Bose–Hubbard model on the body-centred cubic lattice at fixed chemical potential: moment bootstrap

Each site of the infinite body-centred cubic lattice holds any number of bosons, n = b†b. A site has 8 neighbours.
H = −Σ_⟨ij⟩ (b_i†b_j + h.c.) + 3 Σ n_i(n_i − 1) + ½ Σ n_i.
Bound e, the lowest energy per site over all particle numbers.

Bounds and proved ranges are rounded outwards (lower ends down, upper ends up). Gaps come from the rounded bounds.

For a first lower bound, dropping (b_i − b_j)†(b_i − b_j) ≥ 0 from every bond leaves 3n(n − 1) − (15/2)n on each site. For n = 0, 1, 2, … this convex function starts 0, −15/2, −9, −9/2, 6, so e ≥ −9.

Trial states give the upper bounds −5.748 from a mean-field product with ⟨n⟩ = 1.47 and |⟨b⟩| = 1.17; −5.761 from a product of clusters of 4 sites.

The bootstrap works with the moments of a large periodic lattice's ground state, which stays a ground state when averaged over the space group, complex conjugation and the global phase. Let 1 be a neighbour of site 0, and average over the choices. Then
e = ½⟨n⟩ + 3⟨b†²b²⟩ − 8⟨b₀†b₁⟩.
Minimizing this under constraints that the ground state obeys gives a lower bound. For any operators O, the matrix ⟨O†O′⟩ is positive (positivity), and ⟨[H, O]⟩ = 0 (stationarity). As no O can lower the energy, the matrix G(O, O′) = ½⟨O†[H, O′] + O′†[H, O]⟩ is positive too (stability). For example,
G(b, b) = −½⟨n⟩ − 6⟨b†²b²⟩ + 8⟨b₀†b₁⟩
G(b†, b†) = 1/2 + (25/2)⟨n⟩ + 6⟨b†²b²⟩ − 8⟨b₀†b₁⟩
G(n, n) = 8⟨b₀†b₁⟩
G(b², b²) = −7⟨b†²b²⟩ − 12⟨b†³b³⟩ + 16⟨b₀†²b₀b₁⟩
G(b†b², b†b²) = −(13/2)⟨b†²b²⟩ − (37/2)⟨b†³b³⟩ − 6⟨b†⁴b⁴⟩ + 16⟨b₀†²b₀b₁⟩ + 8⟨b₀†³b₀²b₁⟩
G(b†², b†²) = 14 + 100⟨n⟩ + 79⟨b†²b²⟩ + 12⟨b†³b³⟩ − 32⟨b₀†b₁⟩ − 16⟨b₀†²b₀b₁⟩
G(b, b†b²) = −(13/2)⟨b†²b²⟩ − 6⟨b†³b³⟩ + 8⟨b₀†²b₀b₁⟩

The first rung is positivity for the operators 1, b₀², b₀³, and b, b† and n on site 0 and its 8 neighbours. Later rungs add stationarity and stability, which grow with the moments in use, and these groups of operators with their adjoints (not counting any that the first rung has):
hops (16 operators): b_i†b_j, n_j on bonds at site 0
cubics (82 operators): b_i, n_i b_i, n_i b_j, b_i†b_j² on the hops' bonds
pairs (33 operators): b_i², b_i b_j there
quartics (49 operators): b_i†²b_i², b_i†²b_i b_j, n_i n_j there
integers: ⟨O†(n₀ − m)(n₀ − m − 1)O′⟩ is positive, for m = 0…3 and O of degree 2 or less
Each dual certificate is checked in interval arithmetic. Its residual is controlled by a priori bounds ⟨b†ᵏbᵏ⟩ ≤ 2.3, 3.0, 5.3, 11, … for k = 1, 2, …, which follow from G(bᵏ, bᵏ) ≥ 0.

Each row keeps the earlier constraints. Where there was a choice, the first column shows the gap that each candidate would leave, and the best was taken. Gaps to −5.761 are relative to the size of the best trial state's hopping energy, which is 11.0.
gap if added | added | moments | largest matrix | e ≥ | gap | seconds (other candidates excluded)
– | first rung | 11 | 10 | −9.188 | 31% | 0.02
– | stationarity and stability | 18 | 10 | −9.188 | 31% | 0.02
hops 5.2%, cubics 8.9%, pairs 31%, quartics 24%, integers 29% | hops | 87 | 26 | −6.338 | 5.2% | 0.08
cubics 3.1%, pairs 4.4%, quartics 3.0%, integers 5.2% | quartics | 215 | 75 | −6.086 | 3.0% | 0.4
cubics 2.4%, pairs 3.0%, integers 2.7% | cubics | 611 | 75 | −6.030 | 2.4% | 2
pairs 2.4%, integers 2.4% | pairs | 611 | 75 | −6.029 | 2.4% | 2
– | integers | 611 | 75 | −6.029 | 2.4% | 3
The last rung has 36 stationarity equations. Its gap is 4.7% without stability, 3.5% without hops, 3.1%* without quartics, 2.7% without cubics and still 2.4% without any one of stationarity, pairs or integers. An asterisk means that the solver stalled short of the optimum, and the entry is the best that was certified with those constraints or some of them.

Some optimal moments of the first and last rungs follow. They are uncertified, and quantities at an optimum use their unrounded values. Extremizing a moment on the last rung, with the energy held below the best trial state's, proves a range for it. A dash marks a first-rung moment that isn't in e.
moment | first rung | last rung | proved range
⟨n⟩ | 1.75 | 1.50 | 1.35 to 1.56
⟨b†²b²⟩ | 1.31 | 1.52 | 1.21 to 1.67
⟨b₀†b₁⟩ | 1.75 | 1.42 | 1.25 to 1.48
⟨n₀n₁⟩ | – | 2.14 | 1.76 to 2.33
⟨b†³b³⟩ | – | 1.01 | 0.67 to 1.18
At the last optimum, G(b, b†b²)² ≤ G(b, b) G(b†b², b†b²) reads 2.15² ≤ 1.46 × 7.23. The density is strictly between 1 and 2, which excludes a Mott insulator of integer filling. In all, −6.029 ≤ e ≤ −5.761. Fitted to the last rung's moments, the operator A ≈ b₀ + 0.29n₀b₀ − 0.15 Σ_j b_j + 0.01n₀ Σ_j b_j − 0.024 Σ_j n_j b_j has ⟨A†A⟩ = 0.000019 before rounding, against 1.5 for its first term alone, so its square is a nearly tight constraint.

With stationarity, stability, hops, quartics and cubics added, at other chemical potentials:
coefficient of Σ n | e ≥ | trial state's e | ⟨n⟩
7/2 | −2.35 | −2.15 | 0.78 to 1.02
2 | −3.99 | −3.75 | 1.07 to 1.29
−1 | −8.48 | −8.16 | 1.62 to 1.83
−5/2 | −11.31 | −10.98 | 1.89 to 2.09